O(3) quantum rotors on the kagome lattice

Each site of the infinite kagome lattice (corner-sharing triangles) has a unit vector n with 3 components, whose squared angular momentum L² has levels l(l + 1). A site has 4 neighbours.
H = ½ Σ L_i² − Σ_⟨ij⟩ n_i·n_j.
Bound the ground-state energy per site, e.

Bounds are rounded outwards (lower ones down, upper ones up). Gaps come from the printed bounds.

Write the coupling as −2n·γn, where the matrix γ has 1/4 on bonds. Then −1 ≤ γ ≤ 1, and dropping L² gives e ≥ −2. Next give each bond the share |γ_ij| of its ends' kinetic energy. Its ground state is rotation invariant, and there it is |γ_ij| times the pendulum L² − 4 cos θ, with cos θ = n_i·n_j, which is tridiagonal on the zonal harmonics C_l, since cos θ C_l = ((l + 1)C_(l+1) + l C_(l−1))/(2l + 1). Its off-diagonal entries are negative, so putting any positive numbers in place of the C_l bounds it by the least ratio of a row's value to its C_l. Successive ratios C_l/C_(l−1) = 0.427, 0.218, 0.151, 1, 1, … give at least −1.709. The shares add up to ½ per site, so e ≥ −0.855.

Completing a square gives L_i² ≥ div F_i − F_i² for any tangent field F_i. For a matrix B = b(γ), let F_i be the part of (Bn)_i tangent to the sphere, and s = n_i·(Bn)_i. Then L_i² ≥ 2(B_ii − s) + s² − (Bn)_i², and s² − 2s ≥ −1. What is left of H is a quadratic form in unit vectors, which its extreme eigenvalue bounds, so
e ≥ tr b − 1/2 − ½ max(b² + 4γ),
with the trace taken per site and the maximum over −1 ≤ γ ≤ 1. Closed walks give tr γ² = 4/4² = 1/4, tr γ³ = 4/4³ = 1/16, tr γ⁴ = 28/4⁴, tr γ⁵ = 60/4⁵ and tr γ⁶ = 264/4⁶, while tr γ = 0.
b = 1.74 − 1.15γ has tr b = 1.74 and b² + 4γ = 3.0276 − 0.002γ + 1.3225γ² ≤ 4.353, so e ≥ −0.937.
b = 2 − 1.16γ − 0.54γ² has tr b = 1.865 and b² + 4γ = 4 − 0.64γ − 0.8144γ² + 1.2528γ³ + 0.2916γ⁴ ≤ 4.091, so e ≥ −0.681.
b = 2.01 − 1.04γ − 0.48γ² − 0.26γ³ has tr b = 1.87375 and b² + 4γ = 4.0401 − 0.1808γ − 0.848γ² − 0.0468γ³ + 0.7712γ⁴ + 0.2496γ⁵ + 0.0676γ⁶ ≤ 4.053, so e ≥ −0.653.
The spherical model's b = √(4 − 4γ) has tr b ≥ 1.9069 by Gauss quadrature, so e ≥ −0.594, which is the spin-wave energy less 1/2.

From above, independent rotors with |ψ|² = exp(κ cos θ) have ⟨cos θ⟩ = m(κ) = coth κ − 1/κ and energy ¼κm − 2m². At κ = 3.3, m = 0.6997 and e ≤ −0.401. The bound from a Jastrow state, |ψ|² = exp(−0.68 × potential energy), is only −0.211.

The table collects the lower bounds, by the degree of b. Gaps to −0.401 are relative to the best trial state's |e|, 0.401.
method | e ≥ | gap | seconds
single bonds | −0.855 | 113% | –
degree 1 | −0.937 | 134% | 0.005
degree 2 | −0.681 | 70% | 0.008
degree 3 | −0.653 | 63% | 0.01
degree 5 | −0.610 | 52% | 0.02
degree 8 | −0.598 | 49% | 0.08
square root | −0.594 | 48% | 0.08
So −0.594 ≤ e ≤ −0.401. Second-order perturbation theory gives −(2 × 1)/6 ≈ −0.333, above a trial state. Spin waves give −2 + 1.907 ≈ −0.09, above a trial state.

With the coupling scaled, and the better lower bound's gap relative to the size of the upper bound:
factor | e ≥ (bonds) | e ≥ (square root) | e ≤ | state | gap
1/8 | −0.0206 | −0.0083 | −0.0051 | Jastrow | 63%
1/4 | −0.0790 | −0.0349 | −0.0196 | Jastrow | 78%
1/2 | −0.279 | −0.152 | −0.069 | Jastrow | 120%
2 | −2.262 | −1.804 | −1.560 | product | 16%
4 | −5.44 | −4.69 | −4.38 | product | 7.1%
16 | −26.62 | −24.88 | −24.37 | product | 2.1%